A quantum dot of 23 unit cubes in four layers

Layer 1:
· · A · ·
· B C D ·
E F G H I
· · · · ·

Layer 2:
· · · · ·
· J K L ·
M N O P ·
Q · · · ·

Layer 3:
· · · · ·
· · R · ·
S T U · ·
· · V · ·

Layer 4:
· · · · ·
· · · · ·
· · W · ·
· · · · ·

Layers are stacked along z, with x to the right and y up the page. Bound the lowest eigenvalue λ of the continuum −∇² in the union of A to W, with ψ = 0 on its surface. Where is the coarse lower bound's slack?

Bounds are rounded outwards (lower ones down, upper ones up). Gaps come from the printed bounds.

Enlarging the dot lowers λ, so the enclosing 5×4×4 box gives λ ≥ π²(1/25 + 1/16 + 1/16) ≥ 1.628. The ball of the same volume 23, with a radius just under 1.7642, lies lower too (Faber–Krahn), so λ ≥ π²/1.7642² ≥ 3.171. Along a wall-to-wall chord of length ℓ, the kinetic energy is at least π²/ℓ² per unit probability. Summed over the axis-parallel chords through a point, 1/ℓ² is 1/25 + 1/16 + 1/9 = 769/3600 in G; 1/16 + 1/9 + 1/9 = 41/144 in U; 1/9 + 1/9 + 1/9 = 1/3 in C; 1/16 + 1/16 + 1/4 = 3/8 in O; 1/25 + 1/9 + 1/4 = 361/900 in F; 1/16 + 1/9 + 1/4 = 61/144 in M and N; and no less in A, B, D, E, H, I, J, K, L, P, Q, R, S, T, V and W. So λ ≥ 769π²/3600 ≥ 2.108.

A plane section, which costs at least its own lowest level (certified separately), can replace two of the chords. Each cube then pays for its section and for the chord normal to it.

normal | sections and their lower bounds | a cheapest cube | λ ≥
x | ACGKORUVW 3.29; BFJNT 4.69; DHLP 4.93; EMQS 8.10; I 19.73 | G: 3.29 + π²/25 | 3.68
y | EFGHIMNOPSTUW 1.91; BCDJKLR 3.26; A, Q, V 19.73 | G: 1.91 + π²/9 | 3.00
z | ABCDEFGHI 3.16; JKLMNOPQ 3.49; RSTUV 8.00; W 19.73 | G: 3.16 + π²/16 | 3.77

The inscribed 3×2×2 box BCDFGHJKLNOP gives λ ≤ 11π²/18 ≤ 6.032. A better trial state mixes the normalized ground states of four boxes, each extended by zero: u₁ on BCDFGHJKLNOP (3×2×2, level 6.032), u₂ on EFGMNOSTU (3×1×3, level 12.07), u₃ on EFGHMNOP (4×1×2, level 12.96) and u₄ on CGKORU (1×2×3, level 13.44). Where they overlap, (∫uᵢuⱼ, ∫∇uᵢ·∇uⱼ) is (0.296, 1.09) for u₁u₂; (0.535, 2.96) for u₁u₃; (0.580, 2.71) for u₁u₄; (0.723, 8.36) for u₂u₃; (0.214, 1.01) for u₂u₄; (0.282, 1.17) for u₃u₄. These are rounded to the safe side, and ψ = 20u₁ + 3u₂ − u₃ + 2u₄ has ∫ψ² ≥ 471.622 and ∫|∇ψ|² ≤ 2774.63, so λ ≤ 5.884.

Hersch's method gives each shared face its own number p, and adds p∫ψ² over that face to the energy on one side and −p∫ψ² on the other, which changes nothing in total. Each cube then separates into intervals with these Robin coefficients at their ends (∞ at walls), and λ is at least the lowest cube's level. The table gives each interval's two coefficients and its ground state, with rounded constants and coordinates measured within the cube, and adds up the exact levels, each rounded down.

cube | x ends: ground state | y | z | level ≥
A | (∞, ∞): sin(πx) | (−3.8, ∞): sinh(3.80(1−y)) | (∞, ∞): sin(πz) | 9.86 − 14.42 + 9.86 = 5.30
B | (∞, −0.5): sin(1.17x) | (−0.1, ∞): sin(1.50(1−y)) | (∞, −0.4): sin(1.26z) | 1.35 + 2.26 + 1.59 = 5.20
C | (0.5, 0.8): cos(1.08x − 0.44) | (0.1, 3.8): sin(1.31(1−y) + 0.33) | (∞, −0.1): sin(1.50z) | 1.15 + 1.72 + 2.26 = 5.13
D | (−0.8, ∞): sin(0.759(1−x)) | (0, ∞): cos(πy/2) | (∞, −0.1): sin(1.50z) | 0.57 + 2.46 + 2.26 = 5.29
E | (∞, −2.4): sinh(2.36x) | (∞, ∞): sin(πy) | (∞, −0.7): sin(0.921z) | −5.56 + 9.86 + 0.84 = 5.14
F | (2.4, −0.4): sin(0.783x + 0.32) | (∞, 0.1): sin(1.63y) | (∞, −0.2): sin(1.43z) | 0.61 + 2.66 + 2.05 = 5.32
G | (0.4, 0.5): cos(0.914x − 0.41) | (∞, −0.1): sin(1.50y) | (∞, −0.2): sin(1.43z) | 0.83 + 2.26 + 2.05 = 5.14
H | (−0.5, 3.8): sin(0.807(1−x) + 0.21) | (∞, 0): sin(πy/2) | (∞, −0.2): sin(1.43z) | 0.65 + 2.46 + 2.05 = 5.16
I | (−3.8, ∞): sinh(3.80(1−x)) | (∞, ∞): sin(πy) | (∞, ∞): sin(πz) | −14.42 + 9.86 + 9.86 = 5.30
J | (∞, −0.7): sin(0.921x) | (−0.6, ∞): sin(1.05(1−y)) | (0.4, ∞): sin(1.79(1−z)) | 0.84 + 1.10 + 3.20 = 5.14
K | (0.7, 1): cos(1.21x − 0.52) | (−0.1, ∞): sin(1.50(1−y)) | (0.1, 2.4): sin(1.19(1−z) + 0.46) | 1.47 + 2.26 + 1.42 = 5.15
L | (−1, ∞): (1−x) | (0, ∞): cos(πy/2) | (0.1, ∞): sin(1.63(1−z)) | 2.46 + 2.66 = 5.12
M | (∞, −1.9): sinh(1.80x) | (3.8, ∞): sin(2.55(1−y)) | (0.7, 2): cos(1.41z − 0.46) | −3.24 + 6.50 + 2.00 = 5.26
N | (1.9, −0.5): sin(0.552x + 0.28) | (∞, 0.6): sin(1.88y) | (0.2, 1.7): cos(1.15z − 0.17) | 0.30 + 3.53 + 1.31 = 5.14
O | (0.5, 1): cos(1.14x − 0.41) | (∞, 0.1): sin(1.63y) | (0.2, 1.5): cos(1.11z − 0.18) | 1.29 + 2.66 + 1.23 = 5.18
P | (−1, ∞): (1−x) | (∞, 0): sin(πy/2) | (0.2, ∞): sin(1.69(1−z)) | 2.46 + 2.85 = 5.31
Q | (∞, ∞): sin(πx) | (∞, −3.8): sinh(3.80y) | (∞, ∞): sin(πz) | 9.86 − 14.42 + 9.86 = 5.30
R | (∞, ∞): sin(πx) | (−0.7, ∞): sin(0.921(1−y)) | (−2.4, ∞): sinh(2.36(1−z)) | 9.86 + 0.84 − 5.56 = 5.14
S | (∞, −1.3): sinh(0.978x) | (∞, ∞): sin(πy) | (−2, ∞): sinh(1.92(1−z)) | −0.96 + 9.86 − 3.67 = 5.23
T | (1.3, −1.5): cosh(1.51x + 1.3) | (∞, ∞): sin(πy) | (−1.7, ∞): sinh(1.55(1−z)) | −2.29 + 9.86 − 2.42 = 5.15
U | (1.5, ∞): sin(2.17(1−x)) | (3.8, 0.7): sin(1.59y + 0.40) | (−1.5, 3.8): sinh(1.42(1−z) + 0.39) | 4.72 + 2.52 − 2.03 = 5.21
V | (∞, ∞): sin(πx) | (∞, −3.8): sinh(3.80y) | (∞, ∞): sin(πz) | 9.86 − 14.42 + 9.86 = 5.30
W | (∞, ∞): sin(πx) | (∞, ∞): sin(πy) | (−3.8, ∞): sinh(3.80(1−z)) | 9.86 + 9.86 − 14.42 = 5.30

Hence λ ≥ 5.12, set by L, which beats the planes' 3.77. Subdividing tightens this. Each row below uses the optimal p on its grid for the lower bound, and Rayleigh–Ritz with piecewise triquadratic functions for the upper one. Graded parts grow as 1:3:5 from both ends.

parts per side | numbers p | functions | lower | upper | gap/upper | time
1 | 35 | 75 | 5.18 | 5.58 | 7.2% | 9 ms
2 equal | 416 | 983 | 5.29 | 5.51 | 4.0% | 50 ms
4 equal | 3872 | 9711 | 5.38 | 5.49 | 2.0% | 1.4 s
4 graded | 3872 | 9711 | 5.409 | 5.479 | 1.3% | 1.7 s
6 graded | 13680 | 35015 | 5.438 | 5.474 | 0.66% | 14 s

With undivided cubes, the best p makes all 23 levels equal, and their Lagrange multipliers act as probabilities. On the best trial state the 23 inequalities have a total slack of 5.474 − 5.18 ≈ 0.29. The shares, uncertified, are:

cube | multiplier | trial probability | slack
O | 17.9% | 18.0% | 16.8%
K | 17.2% | 17.0% | 16.2%
C | 12.2% | 13.0% | 15.4%
G | 9.5% | 11.9% | 0.2%
N | 8.8% | 7.4% | 17.1%
J | 5.6% | 5.3% | 4.3%
F | 4.7% | 4.9% | 4.7%
B | 4.3% | 4.4% | 1.1%
P | 3.8% | 4.1% | 1.8%
L | 3.8% | 4.1% | 1.4%
H | 3.4% | 3.6% | 3.5%
D | 3.3% | 3.6% | 0.5%
U | 2.4% | 1.2% | 7.7%
R | 1.0% | 0.6% | 2.2%
T | 0.9% | 0.4% | 2.1%
M | 0.5% | 0.2% | 2.1%
E | 0.2% | 0.1% | 0.5%
A | 0.3% | 0.1% | 1.6%
the other five together | 0.2% | 0.1% | 0.8%